15 + 4 unequal charges on the sphere S² with the Coulomb repulsion 1/r

19 classical particles lie on the unit sphere in ℝ³: 15 of kind A with charge q = 1 and 4 of kind B with charge q = 2. A pair at chord distance r has the energy qq′ times 1/r. Enclose the lowest total energy E₀.

Bounds are rounded outwards (lower ones down, upper ones up). Unless stated otherwise, gaps come from the printed bounds.

With t = x·y = 1 − r²/2, two unit charges have f(t) = 1/(2 − 2t)^(1/2). The zonal polynomials of S² are P₁ = t, P₂ = (3t² − 1)/2, P₃ = (5t³ − 3t)/2, P₄ = (35t⁴ − 30t² + 3)/8, … By the addition theorem, Σ_ij z_i z_j P_k(t_ij) ≥ 0 for any weights z.

First take z = q. Then any h = Σ c_k P_k ≤ f with c₁, c₂, … ≥ 0 gives E₀ ≥ [529c₀ − 31h(1)]/2, as Σq = 23 and Σq² = 31. That is the Delsarte–Yudin problem for M = 529/31 ≈ 17.065 equal particles. If their low multipoles vanished, a particle's partners would have Σ t^j = M⟨t^j⟩ − 1, with the uniform average ⟨t^j⟩, that is −1, 4.6882, −1, 2.4129, −1, 1.4378, … The best h of degree m touches f at the nodes t of their Gauss or Radau rule, with weights w, and proves 15.5 Σ w f. The table uses the unrounded t and w.
m | t (w) | f(t) | lower bound
1 | −0.062 (16.06) | 0.6861 | 170.8
2 | −1 (3.96), 0.245 (12.1) | 0.5000, 0.8137 | 183.3
3 | −0.613 (7.82), 0.460 (8.25) | 0.5567, 0.9625 | 190.48
4 | −1 (1.69), −0.365 (7.88), 0.548 (6.5) | 0.5000, 0.6052, 1.052 | 192.94
5 | −0.814 (3.93), −0.153 (6.71), 0.595 (5.43) | 0.5250, 0.6584, 1.112 | 193.93
6 | −1 (0.55), −0.738 (3.95), −0.112 (6.29), 0.601 (5.27) | 0.5000, 0.5364, 0.6706, 1.120 | 194.027

A single h touches f at the same t for all pairs, whatever their charges. Instead give pairs of the kinds a and b their own h_ab = c_ab + Σ G_k[a, b] P_k ≤ f. If the matrices G_k are positive semidefinite, each multipole term T_k = ½ Σ_ij q_i q_j G_k[a_i, a_j] P_k(t_ij) is nonnegative, and E is a constant plus Σ_pairs qq′(f − h_ab) + Σ T_k. A certificate of degree 4, checked in interval arithmetic, is
h_AA = 0.84925 + 0.5892 P₁ + 0.3621 P₂ + 0.1944 P₃ + 0.0721 P₄
h_AB = 0.84012 + 0.5511 P₁ + 0.3129 P₂ + 0.146 P₃ + 0.044 P₄
h_BB = 0.82839 + 0.5155 P₁ + 0.2704 P₂ + 0.1102 P₃ + 0.0269 P₄
The G_k pass an exact positivity test, with determinants 2.1×10⁻⁵, 5.4×10⁻⁶, 0.00011, 3.5×10⁻⁶. The constant is qq′c_ab for each pair, less ½q² Σ_k G_k[a, a] for each particle:
E₀ ≥ 105 × 0.84925 + 120 × 0.84012 + 24 × 0.82839 − 7.5 × 1.2178 − 8 × 0.923 = 193.34951.

Semidefinite programs give the best certificates. The middle columns are the dual optimum's nearest shell with at least 0.05 partners, as t (partners), and are uncertified.
degree | A around A | A around B | B around B | lower bound | seconds
1 | −0.03 (14) | −0.077 (15) | −0.127 (3) | 170.8 | 0.04
2 | 0.29 (10.92) | 0.222 (10.52) | 0.149 (2.73) | 183.4 | 0.07
4 | 0.614 (5.66) | 0.508 (5.91) | 0.388 (1.6) | 193.36 | 0.1
5 | 0.677 (4.32) | 0.546 (5.57) | 0.395 (1.24) | 194.563 | 0.2
7 | 0.69 (3.54) | 0.574 (6.18) | 0.419 (0.14) | 194.890 | 0.2
12 | 0.691 (3.46) | 0.575 (6.27) | −0.248 (2.57) | 194.908 | 0.5
20 | 0.691 (3.46) | 0.576 (6.26) | −0.251 (2.58) | 194.909 | 0.8

The best of 800 numerical descents (point group Cs) has its nearest pairs in these ranges (up to four in a row).
pairs | t (partners) | energy of all such pairs
A around A | 0.75 to 0.58 (3.73), 0.4 (0.13), 0.33 (0.27), 0.24 to 0.21 (0.4) | 85.532
A around B | 0.59 to 0.54 (5), 0.33 (0.25), −0.004 to −0.18 (4.25), −0.28 (0.5) | 92.227
B around B | 0.45 (1), −0.24 to −0.27 (1.5), −0.91 (0.5) | 17.254
So 194.909 ≤ E₀ ≤ 195.013. Relative to the correlation energy (the 53.99 saved over random positions), the gap is 1.8% with a single h of degree 6, and with matrices 45% at degree 1, 22% at 2, 3.1% at 4, 0.83% at 5, 0.23% at 7, 0.19% at 12 and 0.19% at 20.

From unrounded values, the last gap comes from f − h on AA pairs (37%), f − h on BB pairs (10%), f − h on AB pairs (7%), T₉ (7%) and other terms, each no larger (39% in all). In the degree-20 certificate, the top eigenvectors of G₁, G₂, …, times the charges, weight a B 1.82, 1.64, 1.39, 1.08, 0.67, 0.08 times as much as an A, against the charge ratio 2.